Two unequal rooms joined by two doors

The hard box 0 < x < 8, 0 < y < 8 has a thin hard wall at x = 6, open for 1 < y < 2 and 3 < y < 6. Bound the lowest levels of the continuum −∇².

Bounds, including those on the lowest level's shift, are rounded outwards (lower ones down, upper ones up). Gaps, percentages and the shift come from the printed numbers.

Without the wall, the first levels are π²/32 = 0.3084 and 5π²/64 = 0.7711. With the doors shut, the first is 25π²/576 = 0.428368. At energy E, the mode sin qy with q = mπ/8 has κ = √(q² − E), and with unit value at the wall and zero at both ends, its slope drops there by D = κ(coth 6κ + coth 2κ).

Weinstein's method lowers the levels by relaxing ψ = 0 on the wall to the single condition ∫gψ dy = 0. Take g = 1 on (0, 0.75), 4 on (0.75, 1), 6 on (2, 2.25), 4 on (2.25, 2.75), 12 on (2.75, 3), 12 on (6, 6.25) and 2 on (6.25, 8), so that G = ∫g sin qy dy = [1 + 3 cos(3q/4) − 4 cos(q) + 6 cos(2q) − 2 cos(9q/4) + 8 cos(11q/4) − 12 cos(3q) + 12 cos(6q) − 10 cos(25q/4) − 2 cos(8q)]/q. At E = 0.384:

m | κ | D | G | G²/D ≤
1 | 0.47936i | −1.427 | 9.0984 | −58.01
2 | 0.4825 | 1.132 | 1.459 | 1.89
3 | 1.002 | 2.041 | 6.612 | 21.43
4 | 1.4434 | 2.896 | −6.256 | 13.52
5 | 1.863 | 3.728 | −3.022 | 2.45
6 | 2.273 | 4.547 | 2.143 | 1.01
7 | 2.678 | 5.356 | 2.526 | 1.20
8 | 3.080 | 6.160 | 5.327 | 4.61
9 | 3.4795 | 6.959 | 1.950 | 0.55
10 | 3.878 | 7.756 | −4.536 | 2.66

The later terms add at most 8.06, for a total of at most −0.63. A negative total means that the constraint removes the one level below E, so λ₁ ≥ 0.384. From above, let ψ solve −∇²ψ = Eψ in each room. Across the doors it is piecewise linear, with 0 at the ends and 1 at 1.5, 5 at 3.5, 6 at 4.5 and 4 at 5.5. Its transform is F = [−2 sin(q) + 4 sin(3q/2) − 2 sin(2q) − 10 sin(3q) + 9 sin(7q/2) + 3 sin(9q/2) + 6 sin(11q/2) − 8 sin(6q)]/q². At E = 0.391:

m | κ | D | F | F²D ≤
1 | 0.486608i | −1.8252 | 12.3550 | −278.6
2 | 0.4752 | 1.121 | −3.302 | 12.3
3 | 0.99846 | 2.0344 | −7.1877 | 105.2
4 | 1.441 | 2.891 | 4.389 | 55.7
5 | 1.8613 | 3.725 | 2.753 | 28.3
6 | 2.2717 | 4.544 | −1.473 | 9.9
7 | 2.677 | 5.354 | −0.697 | 2.7
8 | 3.0787 | 6.157 | −1.621 | 16.2
9 | 3.4785 | 6.957 | 0.048 | 0.1
10 | 3.877 | 7.754 | 1.348 | 14.1

The later terms add at most 28.7, for a total of at most −5.4. This has the sign of ∫|∇ψ|² − Eψ², so λ₁ ≤ 0.391. With several functions of each kind the sums become matrices, whose negative eigenvalues count the levels. The first row below starts afresh, with a constant g on each piece of wall and a single hat function in each door, and later rows subdivide these, most finely near the wall's tips.

functions g, ψ | λ₁ | λ₂ | λ₃ | λ₄ | λ₁'s gap/shift | time
3, 2 | 0.377 to 0.398 | 0.854 to 0.882 | 0.968 to 1.066 | 1.512 to 1.586 | 50% | 0.2 s
11, 8 | 0.3850 to 0.3886 | 0.8691 to 0.8726 | 1.001 to 1.019 | 1.552 to 1.565 | 8.6% | 0.2 s
21, 18 | 0.38624 to 0.38716 | 0.8703 to 0.8713 | 1.007 to 1.012 | 1.556 to 1.560 | 2.2% | 0.3 s
45, 40 | 0.386633 to 0.386709 | 0.8707 to 0.8708 | 1.009 to 1.010 | 1.557 to 1.558 | 0.18% | 0.6 s

The shift of λ₁ from the shut room is 0.04165 to 0.04174, and the table divides by the first. That is 35% of what removing the wall would give, with 50% of it open.